Order of two Bloch levels at k = (1/2, 1/2, 0) in a base-centred orthorhombic lattice with space group C222₁

A particle in the infinite continuum has H = −∇² + V, with

V = 0.4 C₁ + 0.5 C₂ + 0.4 C₃
C₁ = cos x cos y
C₂ = cos x sin y sin z
C₃ = sin x cos y cos z

The coordinates are the phases bᵢ·r of the conventional cell's reciprocal basis, so ∇² = ∂x² + 1.5∂y² + 2∂z², with energies in units of ħ²b₁²/2m. Reciprocal vectors G = (h, j, l) have integer entries with h + j even, and |G|² = h² + 1.5j² + 2l².

At Bloch vector k = (1/2, 1/2, 0), sector A is even under (x, y, z) → (−x, −y, z + π). Sector B is odd under (−x, −y, z + π). Bound their lowest levels, E_A and E_B, and Δ = E_B − E_A.

Bounds are rounded outwards (lower ones down, upper ones up), and each term in a sum's upper bound is rounded up. Percentages, and bounds on Δ for this V, come from the printed numbers.

Term by term V ≥ −(0.4×1 + 0.5×1 + 0.4×1) = −1.3, and subdividing the cell proves V ≥ v = −0.641.

Sector A has symmetrized waves of kinetic energy 0.625, 2.625, 2.625, …, of which twelve are needed.

function | kinetic energy t | mean square
f₁ = cos(x/2 + y/2) | 0.625 | 1/2
f₂ = cos(3x/2 − y/2) | 2.625 | 1/2
f₃ = sin(x/2 + y/2) sin z | 2.625 | 1/4
f₄ = sin(x/2 + y/2) cos z | 2.625 | 1/4
f₅ = cos(x/2 − 3y/2) | 3.625 | 1/2
f₆ = sin(3x/2 − y/2) sin z | 4.625 | 1/4
f₇ = sin(3x/2 − y/2) cos z | 4.625 | 1/4
f₈ = cos(3x/2 + 3y/2) | 5.625 | 1/2
f₉ = sin(x/2 − 3y/2) sin z | 5.625 | 1/4
f₁₀ = sin(x/2 − 3y/2) cos z | 5.625 | 1/4
f₁₁ = sin(3x/2 + 3y/2) sin z | 7.625 | 1/4
f₁₂ = sin(3x/2 + 3y/2) cos z | 7.625 | 1/4

C₁f₁ = (1/4) f₁ + (1/4) f₂ + (1/4) f₅ + (1/4) f₈
C₂f₁ = (1/4) f₃ − (1/4) f₆ − (1/4) f₉ + (1/4) f₁₁
C₃f₁ = (1/4) f₄ + (1/4) f₇ + (1/4) f₁₀ + (1/4) f₁₂
Vf₁ = 0.1 f₁ + 0.1 f₂ + 0.125 f₃ + 0.1 f₄ + 0.1 f₅ − 0.125 f₆ + 0.1 f₇ + 0.1 f₈ − 0.125 f₉ + 0.1 f₁₀ + 0.125 f₁₁ + 0.1 f₁₂

So f₁ has energy θ = 0.625 + 0.1 = 0.725, and squared couplings (after normalization) w₂ = 0.1² = 0.01, w₃ = 0.125²/2 = 0.0078125, w₄ = 0.1²/2 = 0.005, w₅ = 0.1² = 0.01, w₆ = 0.125²/2 = 0.0078125, w₇ = 0.1²/2 = 0.005, w₈ = 0.1² = 0.01, w₉ = 0.125²/2 = 0.0078125, w₁₀ = 0.1²/2 = 0.005, w₁₁ = 0.125²/2 = 0.0078125 and w₁₂ = 0.1²/2 = 0.005. Orthogonal to f₁, H ≥ t + v ≥ 2.625 − 0.641 = 1.984. By the Schur complement, any E below 1.984 with Σ w/(t + v − E) ≤ θ − E is a lower bound. At E = 0.691 the sum is 0.0228125/1.293 + 0.01/2.293 + 0.0128125/3.293 + 0.0228125/4.293 + 0.0128125/6.293 ≤ 0.0177 + 0.0044 + 0.0039 + 0.0054 + 0.0021 = 0.0335, and θ − E = 0.034, so E_A ≥ 0.691. Temple's inequality, with variance Σw = 0.08125 and the second level at least 1.984, gives 0.725 − 0.08125/1.259 ≥ 0.660. V averages 0 in f₂, so f₁ + u f₂ has energy (0.725 + 0.2 u + 2.625 u²)/(1 + u²), and u = −0.052 gives E_A ≤ 0.720.

Sector B starts at t = 0.625, 2.625, 2.625, …, of which twelve are needed.

function | t | mean square
g₁ = sin(x/2 + y/2) | 0.625 | 1/2
g₂ = sin(3x/2 − y/2) | 2.625 | 1/2
g₃ = cos(x/2 + y/2) cos z | 2.625 | 1/4
g₄ = cos(x/2 + y/2) sin z | 2.625 | 1/4
g₅ = sin(x/2 − 3y/2) | 3.625 | 1/2
g₆ = cos(3x/2 − y/2) cos z | 4.625 | 1/4
g₇ = cos(3x/2 − y/2) sin z | 4.625 | 1/4
g₈ = sin(3x/2 + 3y/2) | 5.625 | 1/2
g₉ = cos(x/2 − 3y/2) cos z | 5.625 | 1/4
g₁₀ = cos(x/2 − 3y/2) sin z | 5.625 | 1/4
g₁₁ = cos(3x/2 + 3y/2) cos z | 7.625 | 1/4
g₁₂ = cos(3x/2 + 3y/2) sin z | 7.625 | 1/4

C₁g₁ = −(1/4) g₁ + (1/4) g₂ − (1/4) g₅ + (1/4) g₈
C₂g₁ = (1/4) g₄ + (1/4) g₇ − (1/4) g₁₀ − (1/4) g₁₂
C₃g₁ = (1/4) g₃ − (1/4) g₆ + (1/4) g₉ − (1/4) g₁₁
Vg₁ = −0.1 g₁ + 0.1 g₂ + 0.1 g₃ + 0.125 g₄ − 0.1 g₅ − 0.1 g₆ + 0.125 g₇ + 0.1 g₈ + 0.1 g₉ − 0.125 g₁₀ − 0.1 g₁₁ − 0.125 g₁₂

Here θ = 0.625 − 0.1 = 0.525, and w₂ = 0.1² = 0.01, w₃ = 0.1²/2 = 0.005, w₄ = 0.125²/2 = 0.0078125, w₅ = 0.1² = 0.01, w₆ = 0.1²/2 = 0.005, w₇ = 0.125²/2 = 0.0078125, w₈ = 0.1² = 0.01, w₉ = 0.1²/2 = 0.005, w₁₀ = 0.125²/2 = 0.0078125, w₁₁ = 0.1²/2 = 0.005 and w₁₂ = 0.125²/2 = 0.0078125. E must stay below 2.625 − 0.641 = 1.984. At E = 0.494 the sum is 0.0228125/1.49 + 0.01/2.49 + 0.0128125/3.49 + 0.0228125/4.49 + 0.0128125/6.49 ≤ 0.0154 + 0.0041 + 0.0037 + 0.0051 + 0.0020 = 0.0303, and θ − E = 0.031, so E_B ≥ 0.494. Temple's inequality, with variance Σw = 0.08125, gives 0.525 − 0.08125/1.459 ≥ 0.469. V averages 0 in g₂, so g₁ + u g₂ has energy (0.525 + 0.2 u + 2.625 u²)/(1 + u²), and u = −0.048 gives E_B ≤ 0.521.

So far −0.226 ≤ Δ ≤ −0.17, which already puts B lower. Now let P project on a sector's n functions of least kinetic energy, listed above or not. Ritz's upper bound ignores the rest. Schur's lower bound keeps the couplings to them, but lowers V to −0.641 among them. Aronszajn's lowers W = V + 0.641 ≥ 0 to WP(PWP)⁻¹PW, and also bounds the second level, which Temple's inequality needs.

sector | n | Ritz (upper) | Schur | Aronszajn | Temple | (upper − best lower)/splitting | time
A | 1 | 0.725 | 0.691 | 0.693 | 0.660 | 16% | 4 ms
A | 4 | 0.713 | 0.697 | 0.697 | 0.678 | 8.1% | 4 ms
A | 10 | 0.7017 | 0.6997 | 0.6997 | 0.6947 | 1.0% | 5 ms
A | 28 | 0.6999355 | 0.6999276 | 0.6999276 | 0.6998739 | 0.0040% | 7 ms
A | 63 | 0.69992805 | 0.69992797 | 0.69992797 | 0.69992716 | 4.0×10⁻⁵% | 13 ms
B | 1 | 0.525 | 0.494 | 0.496 | 0.469 | 15% | 3 ms
B | 4 | 0.515 | 0.499 | 0.499 | 0.484 | 8.1% | 3 ms
B | 10 | 0.5035 | 0.5012 | 0.5012 | 0.4964 | 1.2% | 3 ms
B | 28 | 0.5014667 | 0.5014593 | 0.5014593 | 0.5014167 | 0.0037% | 5 ms
B | 63 | 0.50145973 | 0.50145963 | 0.50145963 | 0.50145877 | 5.0×10⁻⁵% | 10 ms

Hence −0.19846842 ≤ Δ ≤ −0.19846824, and B is lower. Among all the levels at this k (uncertified), E_A is band 2 and E_B is band 1.

First-order perturbation theory gives Δ = −0.2. Second order gives 0.725 − 0.0228125/2 − 0.01/3 − 0.0128125/4 − 0.0228125/5 − 0.0128125/7 ≈ 0.70066 for A, which is provably too high, by about 0.37% of |Δ|. For B it gives 0.525 − 0.0228125/2 − 0.01/3 − 0.0128125/4 − 0.0228125/5 − 0.0128125/7 ≈ 0.50066, which is provably too low, by about 0.40% of |Δ|.

With λV in place of V, second order predicts Δ ≈ −0.2 λ.

λ | predicted | certified Δ
−1 | 0.200 | [0.198, 0.199]
0.25 | −0.0500 | [−0.0500, −0.0499]
0.5 | −0.100 | [−0.0999, −0.0998]
1 | −0.200 | [−0.199, −0.198]
2 | −0.400 | [−0.388, −0.387]
4 | −0.800 | [−0.709, −0.708]